Ground-state positivity for a compass model in a field on an open chain of six sites

Each site has a spin ½ with Pauli matrices X, Y, Z, and a string is a product of these. Without a trial state, bound ⟨O⟩ from below in every ground state, for
  (a) H = 4Z₁Z₂ + X₂X₃ + 2Z₃Z₄ + X₄X₅ + 4Z₅Z₆ − 2X₁ − X₂ − 2X₃ − 2X₄ − X₅ − 2X₆
    O = −Z₃Z₄
  (b) H = 2X₁X₂ + Z₂Z₃ + X₃X₄ + Z₄Z₅ + 2X₅X₆ − 2X₁ − X₂ − X₃ − X₄ − X₅ − 2X₆
    O = −X₅X₆
  (c) H = −Z₁Z₂ − 2X₂X₃ − 2Z₃Z₄ − 2X₄X₅ − 2Z₅Z₆ − Y₁ − Y₂ − 2Y₃ − 2Y₄ − 2Y₅ − Y₆
    O = Y₁
  (d) H = −2Z₁Z₂ − X₂X₃ − Z₃Z₄ − Y₄Y₅ − 2X₅X₆ − 2X₁ − 2X₂ − X₃ − X₄ − 2X₅ − 2X₆
    O = Z₁Z₂

Lower bounds are rounded down. Percentages come from the rounded numbers as printed.

(a) No operator A can lower a ground state's energy E₀, so ⟨A†[H, A]⟩ = ⟨A†(H − E₀)A⟩ ≥ 0. Write Re for the Hermitian part. Squares have nonnegative means in any state. Take
  A₁ = 3X₄ − iZ₃Y₄
    [H, A₁] = −2X₂Y₃Y₄ + 12iZ₃Y₄ − 4X₄ + 2Z₃Z₄X₅ + 4Y₃Y₄ − 4Z₃Z₄
    Re(A₁†[H, A₁]) = −24 − 2X₂X₃ − 40Z₃Z₄ − 2X₄X₅ + 4X₃ + 4X₄
  A₂ = 2 − 5X₃ + 2iY₃Z₄ − X₂ + 2X₃X₄
    A₂†A₂ = 38 + 20Z₃Z₄ + 10X₂X₃ − 20X₃ − 20X₄ − 4X₂ − 4X₂X₃X₄ + 8X₃X₄
Let W = 5Re(A₁†[H, A₁]) + A₂†A₂, and compare it with O term by term:
operator | coefficient in W | in 180·O
Z₃Z₄ | 5·(−40) + 20 = −180 | −180
X₂X₃ | 5·(−2) + 10 = 0 | 0
X₄X₅ | 5·(−2) = −10 | 0
X₃ | 5·4 − 20 = 0 | 0
X₄ | 5·4 − 20 = 0 | 0
X₂ | −4 | 0
X₂X₃X₄ | −4 | 0
X₃X₄ | 8 | 0
1 | 5·(−24) + 38 = −82 | 0
So 180·O = W + 82 + 10X₄X₅ + 4X₂ + 4X₂X₃X₄ − 8X₃X₄. As ⟨W⟩ ≥ 0 and no string's mean exceeds 1 in size, ⟨O⟩ ≥ (82 − 10 − 4 − 4 − 8)/180 = 14/45 ≥ 0.3111.

Numerically (uncertified) the mean is 0.565, of which the bound proves 55%.

(b) Take
  A₁ = 7Y₅ − 8iZ₅X₆ − 3iZ₅ + Y₅X₆
    [H, A₁] = −14iZ₄X₅ − 2iZ₄X₅X₆ + 26iZ₅X₆ − 26Y₅ + 4Y₅X₆ − 10iZ₅
    Re(A₁†[H, A₁]) = −356 − 100Z₄Z₅ − 28Z₄Z₅X₆ − 368X₅X₆ + 4X₆ − 2X₅
  A₂ = 4X₅X₆ − 5Z₄Z₅ + X₅ − 7iZ₄Y₅X₆
    A₂†A₂ = 91 + 8X₆ + 56Z₄Z₅ + 70X₅X₆ + 14Z₄Z₅X₆
Let W = 4Re(A₁†[H, A₁]) + 7A₂†A₂:
operator | in W | in 982·O
X₅X₆ | 4·(−368) + 7·70 = −982 | −982
Z₄Z₅ | 4·(−100) + 7·56 = −8 | 0
Z₄Z₅X₆ | 4·(−28) + 7·14 = −14 | 0
X₆ | 4·4 + 7·8 = 72 | 0
X₅ | 4·(−2) = −8 | 0
1 | 4·(−356) + 7·91 = −787 | 0
So 982·O = W + 787 + 8Z₄Z₅ + 14Z₄Z₅X₆ − 72X₆ + 8X₅. Thus ⟨O⟩ ≥ (787 − 8 − 14 − 72 − 8)/982 = 685/982 ≥ 0.6975.

Numerically the mean is 0.755, of which the bound proves 92%.

(c) Take
  A₁ = 4Z₁ + 3iX₁
    [H, A₁] = 6Y₁Z₂ − 8iX₁ − 6Z₁
    Re(A₁†[H, A₁]) = −48 + 18Z₁Z₂ + 50Y₁
  A₂ = 2 − 3Z₁Z₂ − 2iX₁Z₂
    A₂†A₂ = 17 − 12Z₁Z₂ − 12Y₁
Let W = 2Re(A₁†[H, A₁]) + 3A₂†A₂:
operator | in W | in 64·O
Y₁ | 2·50 + 3·(−12) = 64 | 64
Z₁Z₂ | 2·18 + 3·(−12) = 0 | 0
1 | 2·(−48) + 3·17 = −45 | 0
So 64·O = W + 45. As ⟨W⟩ ≥ 0, ⟨O⟩ ≥ 45/64 ≥ 0.7031.

Numerically the mean is 0.914, of which the bound proves 77%.

(d) A commutator with H has mean 0 in any eigenstate. Take
  A₁ = 3Y₁ − iX₁Z₂ + 3iZ₁
    [H, A₁] = 12iX₁Z₂ − 16Y₁ + 2X₁Y₂X₃ − 12iZ₁ + 4X₁Y₂
    Re(A₁†[H, A₁]) = −96 + 52Z₁Z₂ + 2X₂X₃ + 84X₁ + 4X₂ + 6Y₁Y₂X₃ + 12Y₁Y₂
  A₂ = 7Z₁Z₂ − X₂X₃ − 2X₂ − 8iY₁Z₂
    A₂†A₂ = 118 − 112X₁ + 4X₃ + 16Y₁Y₂X₃ + 32Y₁Y₂
  i[H, Y₁Z₂]/2 = −2X₁ − Y₁Y₂X₃ + 2Z₁Z₂ − 2Y₁Y₂, whose mean is 0
Let W = 2Re(A₁†[H, A₁]) + A₂†A₂ + 28(i[H, Y₁Z₂]/2):
operator | in W | in 160·O
Z₁Z₂ | 2·52 + 28·2 = 160 | 160
X₂X₃ | 2·2 = 4 | 0
X₁ | 2·84 − 112 + 28·(−2) = 0 | 0
X₂ | 2·4 = 8 | 0
Y₁Y₂X₃ | 2·6 + 16 + 28·(−1) = 0 | 0
Y₁Y₂ | 2·12 + 32 + 28·(−2) = 0 | 0
X₃ | 4 | 0
1 | 2·(−96) + 118 = −74 | 0
So 160·O = W + 74 − 4X₂X₃ − 8X₂ − 4X₃. Thus ⟨O⟩ ≥ (74 − 4 − 8 − 4)/160 = 0.3625.

Numerically the mean is 0.376, of which the bound proves 96%.